Pairing of 28 active electrons in levels of a periodic 6×6 tight-binding lattice: quasi-spin bounds

Above two frozen levels, the model keeps five levels at ε = 0, 1, 2, 3, 4 (in model units), with room for Ω = 4, 4, 10, 4, 4 time-reversed pairs. All 28 electrons are paired (seniority 0). With p_j pairs in level j, and S₊ = Σ S_j₊ creating a pair in any state,
H = 2 p₂ + 4 p₃ + 6 p₄ + 8 p₅ − G S₊S₋, G = 0.25.
Bound the lowest energy E in this sector.

Bounds are rounded outwards (lower ones down, upper ones up), and the terms that go into them to the safe side. Gaps come from the printed numbers, unless stated otherwise.

The levels are quasi-spins 2, 2, 5, 2, 2, with S_j₊S_j₋ = p_j(Ω_j − p_j + 1). The Fermi sea p = (4, 4, 6, 0, 0) gives E ≤ 32 − 0.25·(4·1 + 4·1 + 6·5) = 22.5. The total quasi-spin is ≤ 13, so its Casimir gives S₊S₋ ≤ 14·13 = 182 and E ≥ 32 − 0.25·182 = −13.5. The state φ that attains 182 fills each level to 7/13, and has energy (7/13)·104 − 45.5 ≤ 10.50.

Schur complement. The state φ draws 14 of 26 places without replacement, so its energy variance is (14·12/25)·[576/26 − (104/26)²] ≤ 41.354. Orthogonal to φ the quasi-spin is ≤ 12, so S₊S₋ ≤ 13·12 and H ≥ 32 − 0.25·156 = −7. The lower root of (10.5 − E)(−7 − E) = 41.354 gives E ≥ −9.11.

Cauchy–Schwarz. Here the hole ordering S₊S₋ = S₋S₊ + 2 does better. With weights w = 0.14, 0.14, 0.38, 0.17, 0.17 of sum 1, S₋S₊ ≤ Σ S_j₋S_j₊/w_j, so H ≥ Σ f_j(p_j) − 0.5 with convex f_j:
f₁ = −(0.25/0.14)(p + 1)(4 − p), increments −3.57, 0, 3.57, 7.14
f₂ = 2 p − (0.25/0.14)(p + 1)(4 − p), increments −1.57, 2.00, 5.57, 9.14
f₃ = 4 p − (0.25/0.38)(p + 1)(10 − p), increments −1.26, 0.05, 1.37, 2.68, …, 10.58
f₄ = 6 p − (0.25/0.17)(p + 1)(4 − p), increments 3.06, 6.00, 8.94, 11.88
f₅ = 8 p − (0.25/0.17)(p + 1)(4 − p), increments 5.06, 8.00, 10.94, 13.88
The 14 smallest increments end at 5.57 (next: 6.00) and give p = (3, 3, 6, 1, 1), so E ≥ −7.143 − 1.143 + 5.578 − 2.824 − 0.824 − 0.5 ≥ −6.86.

Two-level pieces. Write H as a sum of four pieces, each with one step of the spectrum and a share of G, so that E is at least the sum of their minima. With q pairs above level k, a piece is tridiagonal in q, for two quasi-spins that Perron–Frobenius makes maximal.
k | piece | quasi-spins | q | lowest ≥
1 | 2 q − 0.0375 S₊S₋ | 2, 11 | 10 to 14 | 14.595
2 | 2 q − 0.0775 S₊S₋ | 4, 9 | 6 to 14 | 2.666
3 | 2 q − 0.085 S₊S₋ | 9, 4 | 0 to 8 | −9.428
4 | 2 q − 0.05 S₊S₋ | 11, 2 | 0 to 4 | −7.005
Piece 1 has diagonal (14.975, 16.825, 18.825, 20.975, 23.275) and off-diagonal −0.0375·(√528, √792, √780, √504). Shifted by −14.595, its pivots are 0.380, 0.276, 0.195, 0.768, 7.8 > 0.
Piece 4 has diagonal (−6.3, −4.7, −2.9, −0.9, 1.3) and off-diagonal −0.05·(√504, √780, √792, √528). Shifted by 7.005, its pivots are 0.705, 0.518, 0.339, 0.261, 3.3 > 0.
Summing all four, E ≥ 0.82.

Barta. No off-diagonal element of H is positive, so E is at least the least local energy Hψ/ψ of any ψ > 0. With the amplitude Π x_j^p_j on each placement of the 14 pairs, Hψ/ψ = Σ 2ε_j p_j − G[14 + (Σ p_j/x_j)(Σ (Ω_j − p_j) x_j)]. For x = 1, 0.86, 0.63, 0.44, 0.36, the five lowest of the 585 fillings p and the highest are
(4, 0, 2, 4, 4): 64 − 0.25·(14 + 27.377·8.48) ≥ 2.46
(0, 0, 6, 4, 4): 80 − 0.25·(14 + 29.726·9.96) ≥ 2.48
(4, 4, 6, 0, 0): 32 − 0.25·(14 + 18.175·5.72) ≥ 2.50
(4, 4, 2, 4, 0): 40 − 0.25·(14 + 20.917·6.48) ≥ 2.61
(3, 0, 3, 4, 4): 68 − 0.25·(14 + 27.964·8.85) ≥ 2.62
(0, 4, 7, 0, 3): 60 − 0.25·(14 + 24.096·8.01) ≥ 8.24
So E ≥ 2.46.

The projected BCS state (S₁₊ + 0.76 S₂₊ + 0.55 S₃₊ + 0.4 S₄₊ + 0.29 S₅₊)¹⁴|0⟩/14! has a squared norm of about 2.98, the t¹⁴ coefficient of (1 + t)⁴ (1 + 0.5776 t)⁴ (1 + 0.3025 t)¹⁰ (1 + 0.16 t)⁴ (1 + 0.0841 t)⁴. It has ⟨p⟩ ≈ 3.23, 2.81, 5.47, 1.53, 0.964 and, from unrounded values, Σ 2ε_j⟨p_j⟩ ≤ 44.38555 and ⟨S₊S₋⟩ ≥ 159.78002, so E ≤ 44.38555 − 0.25·159.78002 ≤ 4.4406. Barta's least and greatest local energies Hψ/ψ for a converged ψ > 0 (585 components, 30 ms) give 4.4333 ≤ E ≤ 4.4334, with ⟨p⟩ ≈ 3.23, 2.81, 5.47, 1.51, 0.981. That upper bound is a gain of 18.0666 on the sea, of which this projected state misses 0.040%.

The column G = 0.25 gives the gap from each lower bound above to 4.4334, as a share of that gain. The other two use their own gains, and retuned, unrounded bounds.
method | G = 0.0625 | G = 0.25 | G = 1 | time
Casimir | 806% | 99% | 18% | <1 ms
Schur | 815% | 75% | 3.2% | <1 ms
Cauchy–Schwarz | 316% | 63% | 38% | 0.1 s
two-level pieces | 221% | 20% | 0.97% | 50 ms
Barta | 111% | 11% | 0.57% | 40 ms